Three electrons on a sphere around a monopole

Three electrons move on a continuous sphere of radius R = 3 bohr, pierced evenly by four flux quanta (all Landau levels, no Zeeman term). In units of R and ħ²/mR², and with kinetic momenta π, H = Σ½πᵢ² + ΣV over three pairs, with V = 3/r along the chord r. E is the lowest level with S = 3/2, L = 3.

Bounds are rounded outwards (lower ones down, upper ones up). Gaps come from the printed numbers.

Shells l = 2, 3, 4, 5, … have energies 1, 4, 8, 13, … This symmetry first occurs in the configuration (2)³, and has 1, 2, 3, 2, 1, 5, 1, … multiplets at kinetic energies 3, 6, 9, 10, 12, 13, 15, … So r ≤ 2 gives E ≥ 3 + 3 × 1.5 = 7.5.

In Legendre polynomials 1/r = ΣPₖ and r = 4/3 − (4/5)P₁ − (4/21)P₂ − (4/45)P₃ − (4/77)P₄ − … By exchange symmetry and angular momentum J, that state and the first of some other symmetries have these numbers of pairs.
pair | J | ⟨1/r⟩ = ⟨P₀⟩ + ⟨P₁⟩ + … | ⟨r⟩ | S = 3/2, L = 3 | S = 1/2, L = 3 | S = 1/2, L = 4 | S = 3/2, L = 1
(2)², antisymmetric | 1 | 1 − 5/9 + 1/7 + 0 − 1/189 = 110/189 | 520/297 | 3/5 | 6/5 | 0 | 8/5
(2)², antisymmetric | 3 | 1 + 0 − 8/49 − 5/196 − 1/1764 = 715/882 | 2210/1617 | 12/5 | 3/10 | 3/2 | 7/5
(2)², symmetric | 2 | 1 − 1/3 − 3/49 + 2/49 + 1/441 = 286/441 | 2600/1617 | 0 | 3/7 | 5/7 | 0
(2)², symmetric | 4 | 1 + 4/9 + 4/49 + 1/196 + 1/15876 ≈ 1.5312 | 0.96177 | 0 | 15/14 | 11/14 | 0
For S = 3/2, L = 3, first order is 3 + 3 × (0.3492 + 1.9456), so E ≤ 9.885. Bazley's V ≥ Π(ΠV⁻¹Π)⁻¹Π, with Π projecting on this configuration, puts 1/⟨r⟩ for ⟨1/r⟩, giving 3 + 3 × (0.3427 + 1.7560) ≈ 9.296, but the untouched levels start at 6, so only that much is proved.

Projecting V + c on all products under a kinetic cut leaves the others above cut − 3c. For example 1/(V + 13.8) ≈ 0.0607 − 0.00813P₁ − 0.00615P₂ − 0.00486P₃ − … Against Rayleigh–Ritz there, relative to the Coulomb shift 6.56:
cut | multiplets | c | lower | upper | gap | time
10 | 6 | 0.1 | 9.510 | 9.599 | 1.4% | 20 ms
16 | 15 | 2.1 | 9.543 | 9.568 | 0.38% | 40 ms
24 | 36 | 4.8 | 9.5531 | 9.5606 | 0.11% | 0.11 s
34 | 74 | 8.1 | 9.5558 | 9.5592 | 0.052% | 0.33 s
51 | 157 | 13.8 | 9.5570 | 9.5587 | 0.026% | 2.8 s
At the last cut c = 0 would give 9.5549. Altogether 9.5570 ≤ E ≤ 9.5587. In the trial state's main configurations, the projected (and trial) state has weight 0.932 (0.932) in (2)³, 0.058 (0.058) in (2)²(3), 0.007 (0.007) in (2)(3)², 0.001 (0.001) in (2)²(4) and 0.001 (0.001) in (2)(3)(4), and its pairs average P₁ ≈ −0.221 (−0.221), P₂ ≈ −0.092 (−0.092) and P₃ ≈ 0.004 (0.004).

The same method encloses those other symmetries' lowest levels.
symmetry | first in | first order | lowest level | against E
S = 1/2, L = 3 | (2)³ | 3 + 3 × (0.6984 + 0.2432 + 0.2779 + 1.6406) ≈ 11.580 | [10.173, 10.207] | 0.6143 to 0.6500 above
S = 1/2, L = 4 | (2)³ | 3 + 3 × (1.2160 + 0.4632 + 1.2031) ≈ 11.647 | [10.306, 10.328] | 0.7473 to 0.7710 above
S = 3/2, L = 1 | (2)³ | 3 + 3 × (0.9312 + 1.1349) ≈ 9.198 | [9.0498, 9.0517] | 0.5053 to 0.5089 below